Four spin-½ fermions on a ring with two barriers

Four spin-½ fermions (ħ = m = 1) move in the continuum on a ring of circumference 4, with −2 ≤ x ≤ 2, in the potential v(x) = 0.2χ[−1.5, −0.5] + χ[0.5, 1.5], where χ is 1 on its interval and 0 elsewhere. They have the Rydberg-dressed repulsion w(r) = 2/[1 + (r/2)⁶] along the chord r = (4/π)|sin(πΔx/4)|. E is the lowest singlet without flux. What does a flux Φ of half a quantum do?

Bounds, including those on w and one-particle levels, are rounded outwards (lower ones down, upper ones up). Tabulated gaps come from the printed numbers.

The lowest one-particle levels are:
Φ | orbital | free wavenumber | energy to first order in v | certified at least
0 | 1 | 0 | 0 + 0.300 | 0.245
0 | 2, 3 | ±(1/2)π | 1.234 + 0.300 ± 0.191 | 1.335, 1.741
0 | 4, 5 | ±π | 4.935 + 0.300 ± 0 | 5.225, 5.262
½ | 1, 2 | ±(1/4)π | 0.308 + 0.300 ± 0.180 | 0.425, 0.723
½ | 3, 4 | ±(3/4)π | 2.776 + 0.300 ± 0.060 | 3.004, 3.181
Dropping w gives E ≥ 2 × 0.245 + 2 × 1.335 = 3.160, and w ≥ w(4/π) ≥ 1.875 for each of six pairs raises that to 14.410.

A preliminary trial state gives E ≤ 14.86. Bazley's inequality w ≥ P[P(w + c)⁻¹P]⁻¹P − c holds for any projection P and shift c > 0. If P keeps the orbital products with energy under the cutoff 14.86 + 6c, all others stay at or above 14.86, and a finite matrix gives the bound. Projected singly, the pairs in the orbitals (1,1,2,2), even or odd under exchange, would trade means for harmonic means:
pair | number | ⟨w⟩ | 1/⟨1/(w + 0.5)⟩ − 0.5
(1,1) even | 1 | 1.963 | 1.962
(1,2) odd | 3 | 1.960 − 0.031 ≈ 1.929 | 1.929
(1,2) even | 1 | 1.960 + 0.031 ≈ 1.991 | 1.991
(2,2) even | 1 | 1.954 | 1.953
First order is about 3.160 + 1.963 + 3 × 1.929 + 1.991 + 1.954 ≈ 14.855. The cutoff 17.86 keeps 69 singlets and gives 14.854. The best trial state's main configurations in the first eight orbitals have these uncertified weights.
orbitals | energy | in that matrix's lowest state | in the best trial state
(1,1,2,2) | 2 × 0.245 + 2 × 1.335 = 3.160 | 0.9993 | 0.9993
(1,2,2,3) | 0.245 + 2 × 1.335 + 1.741 = 4.656 | 0.0004 | 0.0004
all others | – | 0.0003 | 0.0003

Rayleigh–Ritz gives upper bounds, and gaps are relative to w's effect, 11.7.
c | cutoff | states | lower | upper | gap | time
0.5 | 17.86 | 69 | 14.85433 | 14.85466 | 0.0028% | 70 ms
2 | 26.86 | 171 | 14.854576 | 14.854608 | 0.00027% | 0.11 s
5 | 44.86 | 516 | 14.854579 | 14.854608 | 0.00025% | 0.29 s
10 | 74.86 | 1448 | 14.854579 | 14.854608 | 0.00025% | 2.0 s
So 14.854579 ≤ E ≤ 14.854608. Even without w, the enclosures of the orbital energies would leave a gap of 2.7×10⁻⁵. The trial state has ⟨Σw⟩ ≈ 11.7 and largest natural occupations 2.000, 2.000, under 0.001, under 0.001.

The same method encloses the other states.
state | bound without w | main orbitals and weight | lower | upper | minus E
lowest triplet at Φ = 0 | 3.566 | (1,1,2,3), over 99% | 15.282062 | 15.282094 | [0.427454, 0.427515]
lowest quintet at Φ = 0 | 8.546 | (1,2,3,4), over 99% | 20.242212 | 20.242255 | [5.387604, 5.387676]
lowest singlet at Φ = ½ | 2.296 | (1,1,2,2), over 99% | 14.000913 | 14.000945 | [−0.853695, −0.853634]
lowest triplet at Φ = ½ | 4.577 | (1,1,2,3), over 99% | 16.299042 | 16.299074 | [1.444434, 1.444495]
lowest quintet at Φ = ½ | 7.333 | (1,2,3,4), over 99% | 19.029863 | 19.029897 | [4.175255, 4.175318]
The flux lowers the ground state by between 0.853634 and 0.853695. The ground state is a singlet at both fluxes.

Other repulsions give:
w | ground state at Φ = 0 | at Φ = ½ | shift
0.2/[1 + (r/2)⁶] | singlet [4.32994, 4.32998] | singlet [3.46946, 3.46950] | [−0.86052, −0.86044]
0.5/[1 + (r/2)⁶] | singlet [6.08427, 6.08431] | singlet [5.22485, 5.22489] | [−0.85946, −0.85938]
1/[1 + (r/2)⁶] | singlet [9.00795, 9.00799] | singlet [8.15037, 8.15041] | [−0.85762, −0.85754]
3/[1 + (r/2)⁶] | singlet [20.70025, 20.70028] | singlet [19.85080, 19.85085] | [−0.84948, −0.84940]